When does the well (1 + 2r)/(1 + r)⁶ first bind in the s wave? Pointwise and averaged bounds

Take H = −∇² − g v(r) (ħ = 1, mass ½) in the continuum in three dimensions, with v(r) = (1 + 2r)/(1 + r)⁶. Bound states with ℓ = 0 appear at g = g₁, g₂, …. Write the radial function at zero energy as f/r, and bound g₁ by iterating from f₀ = 1 − 1/(1 + r). Compare the start 1 − 1/(1 + r)², and the case of v multiplied by 1/(1 + r)².

Bounds are rounded outwards (lower ones down, upper ones up), and Temple's parameter ρ is rounded down. Errors and gaps come from the printed numbers.

Let h = Gf be the bounded solution of −h″ = v f with h(0) = 0. G has a positive kernel and eigenvalues 1/gⱼ, so g₁ lies between the extremes of f/Gf for any positive f (Collatz–Wielandt). Put fₙ₊₁ = Gfₙ and y = 1 + r.

v f₀ = 2/y⁵ − 3/y⁶ + 1/y⁷
f₁ = 1/20 − 1/(6y³) + 3/(20y⁴) − 1/(30y⁵)
f₀/f₁ has an interior minimum just above 12.89 at r ≈ 0.49, and has its maximum 1/(1/20) = 20 at r = ∞.
v f₁ = 1/(10y⁵) − 1/(20y⁶) − 1/(3y⁸) + 7/(15y⁹) − 13/(60y¹⁰) + 1/(30y¹¹)
f₂ = 181/50400 − 1/(120y³) + 1/(400y⁴) + 1/(126y⁶) − 1/(120y⁷) + 13/(4320y⁸) − 1/(2700y⁹)
f₁/f₂ has an interior minimum just above 13.35 at r ≈ 0.30, and has its maximum (1/20)/(181/50400) = 2520/181 ≈ 13.923 at r = ∞. Then f₃ and f₄ are found in the same way, but not written out.

G is symmetric, so aᵢ₊ⱼ = ∫₀^∞ v fᵢ fⱼ dr depends only on i + j, and each aₖ/aₖ₊₁ is a Rayleigh quotient above g₁.
a₀ = 1/2 − 1 + 2/3 − 1/7 = 1/42 ≈ 0.02380952
a₁ = 1/40 − 3/100 + 1/120 − 1/21 + 1/10 − 41/540 + 1/40 − 1/330 = 731/415800 ≈ 0.001758057, a₀/a₁ = 9900/731 ≈ 13.54309
a₂ = 503/3861000 ≈ 0.0001302771, a₁/a₂ = 47515/3521 ≈ 13.49475
a₃ ≈ 9.659156×10⁻⁶, a₂/a₃ ≈ 13.48742
a₄ ≈ 7.162319×10⁻⁷, a₃/a₄ ≈ 13.48607

Temple's inequality needs a number ρ ≤ g₂. Here Tr G = ∫ r v dr = 7/60 ≈ 0.11667, so g₁ ≤ a₁/a₂ ≤ 13.5 gives g₂ ≥ 1/(7/60 − 1/13.5) ≥ 23.4. With ρ = 23.4, g₁ ≥ (ρaₖ₊₁ − aₖ)/(ρaₖ₊₂ − aₖ₊₁) if the numerator is positive, and k = 0 gives about 0.0173290/0.00129043. The row for fₙ gives the extremes of fₙ₋₁/fₙ, and then Temple's lower and Rayleigh's upper bound from the unrounded moments up to a₂ₙ, each pair with its relative gap.

iterate | least ratio | greatest | gap/g₁ | Temple | Rayleigh | gap/g₁
f₁ | 12.89 | 20.0 | 53% | 13.428 | 13.4948 | 0.50%
f₂ | 13.35 | 13.93 | 4.3% | 13.4842 | 13.48608 | 0.014%
f₃ | 13.443 | 13.555 | 0.83% | 13.485651 | 13.485735 | 0.00062%
f₄ | 13.473 | 13.500 | 0.20% | 13.4857133 | 13.48571754 | 0.000031%

A validated node count gives 13.48571661 < g₁ < 13.48571662, and g₂ ≈ 58.81. Measured from the middle of that interval, the last step divided the least ratio's error by 3.4 and Rayleigh's by 20. Knowing g₂ ≥ 58.8 would raise Temple's bound at f₂ to 13.485671, and cut its error from 0.011% to 0.00034%.

Starting instead from f₀ = 1 − 1/(1 + r)²:
v f₀ = 2/y⁵ − 1/y⁶ − 2/y⁷ + 1/y⁸
f₁ = 31/420 − 1/(6y³) + 1/(20y⁴) + 1/(15y⁵) − 1/(42y⁶)
f₀/f₁ has an interior minimum just above 12.91 at r ≈ 1.4, and has its maximum, from the slopes, 2/(23/210) = 420/23 ≈ 18.261 at r = 0.
v f₁ = 31/(210y⁵) − 31/(420y⁶) − 1/(3y⁸) + 4/(15y⁹) + 1/(12y¹⁰) − 4/(35y¹¹) + 1/(42y¹²)
f₂ = 1843/332640 − 31/(2520y³) + 31/(8400y⁴) + 1/(126y⁶) − 1/(210y⁷) − 1/(864y⁸) + 2/(1575y⁹) − 1/(4620y¹⁰)
f₁/f₂ has an interior minimum just above 13.32 at r ≈ 4.1, and has its maximum, from the slopes, (23/210)/(653/83160) = 9108/653 ≈ 13.948 at r = 0.
a₀ = 1/2 − 1/5 − 2/3 + 2/7 + 1/4 − 1/9 = 73/1260 ≈ 0.05793651
a₁ = 161957/37837800 ≈ 0.004280296, a₀/a₁ = 2192190/161957 ≈ 13.53563
a₂ ≈ 0.0003171701, a₁/a₂ ≈ 13.49527
So a₁/a₂ gives g₁ ≤ 13.4953, an error of 0.071% instead of 0.067%, and f₁/f₂ lies between 13.32 and 13.95, a gap of 4.7% instead of 4.3%.

For v multiplied by 1/(1 + r)², from f₀ = 1 − 1/(1 + r):
v f₀ = 2/y⁷ − 3/y⁸ + 1/y⁹
f₁ = 11/840 − 1/(15y⁵) + 1/(14y⁶) − 1/(56y⁷)
f₀/f₁ has an interior minimum just above 31.6 at r ≈ 0.15, and has its maximum 1/(11/840) = 840/11 ≈ 76.364 at r = ∞.
v f₁ = 11/(420y⁷) − 11/(840y⁸) − 2/(15y¹²) + 22/(105y¹³) − 3/(28y¹⁴) + 1/(56y¹⁵)
f₂ = 179/514800 − 11/(12600y⁵) + 11/(35280y⁶) + 1/(825y¹⁰) − 1/(630y¹¹) + 1/(1456y¹²) − 1/(10192y¹³)
f₁/f₂ has its minimum, from the slopes, (5/168)/(125/144144) = 858/25 = 34.32 at r = 0, and has its maximum (11/840)/(179/514800) = 47190/1253 ≈ 37.662 at r = ∞.
a₀ = 1/3 − 5/7 + 1/2 − 1/9 = 1/126 ≈ 0.007936508
a₁ = 11/2520 − 11/1960 + 11/6720 − 2/165 + 1/35 − 19/780 + 1/112 − 1/840 = 4421/20180160 ≈ 0.0002190766, a₀/a₁ = 160160/4421 ≈ 36.22710
a₂ = 1133/184352896 ≈ 6.145822×10⁻⁶, a₁/a₂ = 19991762/560835 ≈ 35.64642
a₃ ≈ 1.7288442×10⁻⁷, a₂/a₃ ≈ 35.54873
a₄ ≈ 4.8659159×10⁻⁹, a₃/a₄ ≈ 35.52968
Tr G = 3/70 ≈ 0.042857 and g₁ ≤ a₁/a₂ ≤ 35.65 allow ρ = 67.5. Temple's quotient at f₂ is about (5.52388×10⁻⁶)/(1.55565×10⁻⁷), so the moments give 35.508 ≤ g₁ ≤ 35.5297, while f₁/f₂ lies between 34.3 and 37.7. These gaps are 0.061% and 9.6% of the node count's g₁ ≈ 35.52.